The spin of six strongly repelling electrons on a seven-site cluster with 15 bonds

The seven sites have one orbital each, and the 15 bonds are 1–2–…–7, 1–3, 1–4, 1–6, 1–7, 2–4, 2–7, 3–7, 4–7 and 5–7. The Hamiltonian is H = −t Σ hᵢⱼ + U Σ nᵢ↑nᵢ↓, where hᵢⱼ = Σσ (c†ᵢσ cⱼσ + h.c.) hops along a bond. Here t = 1, so energies are in units of t.

This finite Hubbard model holds six electrons, and E(S) is its lowest energy with total spin S. Which spin does the ground state have at large U, and from which U on can that be proved?

Each U that suffices for the proof is rounded up, as are bounds marked ≤. Ratios come from the printed numbers.

The one-electron levels are −4.49396, −1.10992, 0, 1 (twice), 1.60388 and 2. The fully polarized state fills the lowest six, for an energy of −2.0000 at any U. There is one hole, and the product of the matrix elements −t is negative around the loop through sites 1, 2 and 3, so Nagaoka's sign condition fails. Let T be the hopping, P project on states with no doubly occupied site, and Q = 1 − P. At U = ∞ only PTP is left.

S | multiplets in P | in Q | lowest of T | lowest of PTP
0 | 35 | 455 | −11.2078 | −2.9164
1 | 63 | 525 | −10.2078 | −2.8769
2 | 35 | 105 | −8.0978 | −2.7318
3 | 7 | 0 | −2.0000 | −2.0000

The singlet wins at U = ∞, and since that state feels no repulsion, its energy E* ≈ −2.9164 is an upper bound at every U. For another spin, let γ be the height of PTP above E*, and κ the depth of T below E*, so that Q(H − E*)Q ≥ U − κ. With B = QTP, the Schur complement shows that this spin lies above E* once U > κ + ‖B(PTP − E*)⁻¹B†‖, and more crudely once U > κ + ‖B‖²/γ. For S = 1 the crude value is about 7.2914 + 25.47/0.0395. Keeping all of QHQ gives the exact U at which the spin passes E*. Each value is rounded up and verified (0.2 s in all), and covers every larger U. S = 3 has no states in Q, and stays above E*.

S | κ | γ | ‖B‖² | U that suffices: crude | with the resolvent | with all of QHQ
1 | 7.2914 | 0.0395 | 25.47 | 653 | 617 | 609
2 | 5.1814 | 0.1846 | 18.88 | 108 | 103 | 96.7

So the ground state is a singlet for every U ≥ 609. The crude test asks for 1.07 times that, and the resolvent for 1.01 times. The singlet's own energy is lower at finite U, and an upper bound found at one U holds for all smaller U. Using it in place of E* extends the proof a step at a time.

from U | E(0) ≤ | first other spin to reach it | proved down to U
609 | −2.9575 | 1 | 298
298 | −3.0003 | 1 | 194
194 | −3.0451 | 1 | 143
143 | −3.0908 | 1 | 112
112 | −3.1387 | 1 | 91
91 | −3.1896 | 1 | 76
76 | −3.2428 | 1 | 64.8
64.8 | −3.2984 | 1 | 56.1

Together these prove S = 0 for all U ≥ 56.1, where we stop. Uncertified values of E(S) − E*, for the spins that depend on U, are:

U | S = 0 | S = 1 | S = 2
10 | −2.189 | −2.060 | −1.443
20 | −1.183 | −1.095 | −0.680
50 | −0.493 | −0.432 | −0.170
100 | −0.249 | −0.199 | 0.006
200 | −0.125 | −0.080 | 0.095
500 | −0.050 | −0.009 | 0.149
1000 | −0.025 | 0.015 | 0.167

Other electron numbers N < 7 go the same way.

N | E* | other S | κ | γ | ‖B‖² | U with the resolvent | with all of QHQ
2 | −7.3243 (S = 0) | 1 | −1.7204 | 1.7204 | 0.00 | 0 | 0
3 | −7.6252 (S = 1/2) | 3/2 | −2.0213 | 2.0213 | 0.00 | 0 | 0
4 | −6.9156 (S = 0) | 1 | 3.1822 | 0.0362 | 21.36 | 554 | 546
4 | the same | 2 | −2.3117 | 2.3117 | 0.00 | 0 | 0
5 | −5.0998 (S = 1/2) | 3/2 | 3.9980 | 0.2443 | 20.98 | 87.5 | 81.1
5 | the same | 5/2 | −1.4959 | 1.4959 | 0.00 | 0 | 0